Barta's bound for the XY model on an 8-site fragment of the body-centred cubic lattice

For 8 spins 1/2, H = Σ (SᵢˣSⱼˣ + SᵢʸSⱼʸ) over 11 bonds: 1–4, 1–5, 2–4, 2–5, 2–6, 3–5, 3–6, 3–7, 4–8, 5–8, 6–8. Bound the lowest energy E with total Sᶻ = 0, and the step from E to the lowest energy with Sᶻ = 1.

Bounds are rounded outwards (lower ones down, upper ones up) unless marked “about”, and the stars' minima are rounded down. Errors and the step's range come from the printed bounds.

Rotating the sublattice {1,2,3,8} by π about z (Marshall) makes every exchange element −1/2, so E ≥ min Hψ/ψ for any ψ > 0 on the 70 configurations with 4 spins down. If a counts antiparallel bonds, ψ = 1 has Hψ/ψ = −0.5a. As a is at most 11 and averages 11×2×4×4/(8×7) = 44/7, −5.5 ≤ E ≤ −3.142.

Take ψ = tᵃ with t = 1.11. Exchanging an antiparallel bond's spins adds −½t^(the change in a) to the diagonal energy. The worst configuration at each a:
a | configurations | down spins of the worst | Hψ/ψ
11 | 2 | {4,5,6,7} | −½(t⁻² + t⁻³ + 6t⁻⁴ + 3t⁻⁵) ≥ −3.638
9 | 2 | {3,4,5,6} | −½(t² + 3t⁻² + 3t⁻³ + 2t⁻⁴) ≥ −3.590
8 | 4 | {1,5,6,7} | −½(t³ + 2t⁻¹ + 3t⁻² + t⁻³ + t⁻⁴) ≥ −3.498
7 | 22 | {1,3,4,6} | −½(t² + t + 5) ≥ −3.672
6 | 20 | {2,3,4,6} | −½(t³ + t² + 2t + 2) ≥ −3.410
5 | 14 | {2,3,5,6} | −½(t⁴ + 3t² + t) ≥ −3.163
4 | 6 | {1,3,5,7} | −½(t⁴ + 3t³) ≥ −2.811
So E ≥ −3.672. Raising t worsens the row a = 7, and lowering it a = 11. Numerically, those values of a hold 39% and 9.9% of the true state's weight.

For comparison, a star of d bonds with Sᶻ = m has its lowest level at −Δ/4 − ½√((d+1)²/4 + (Δ² − 1)m²) if |m| ≤ (d − 1)/2, where Δ = 0 is the zz coupling. Its polarized states, at Δd/4, lie higher. H is the sum of the stars of 2 and 3 bonds around {1,2,3,8}, with the minima −½√(1.5² − 1×0.5²) and −4/4, so E ≥ −0.708 − 3×1 = −3.708.

The eigenvector certifies −3.34021 ≤ E ≤ −3.34020. Barta's and Rayleigh's bounds, each optimized, with parameters counted after symmetry and errors relative to that upper end:
  tᵃ (1 parameter): −3.668 (9.8%) and −3.297 (1.3%)
  a factor per bond (8 parameters): −3.463 (3.7%) and −3.3319 (0.25%)
  + pairs at distance 2 (15 parameters): −3.377 (1.1%) and −3.3388 (0.042%)
  + all pairs (15 parameters): −3.377 (1.1%) and −3.3388 (0.042%)
Rayleigh's best t is about 1.149, and at its unrounded value Barta's bound is about −3.73.

With 3 spins down, such functions give [−3.171, −3.13784]. So by them alone the step lies between −3.171 + 3.3388 = 0.1678 and −3.13784 + 3.377 = 0.23916. That sector's eigenvector certifies [−3.13850, −3.13849], and the two eigenvectors narrow the difference to [0.2017, 0.20172].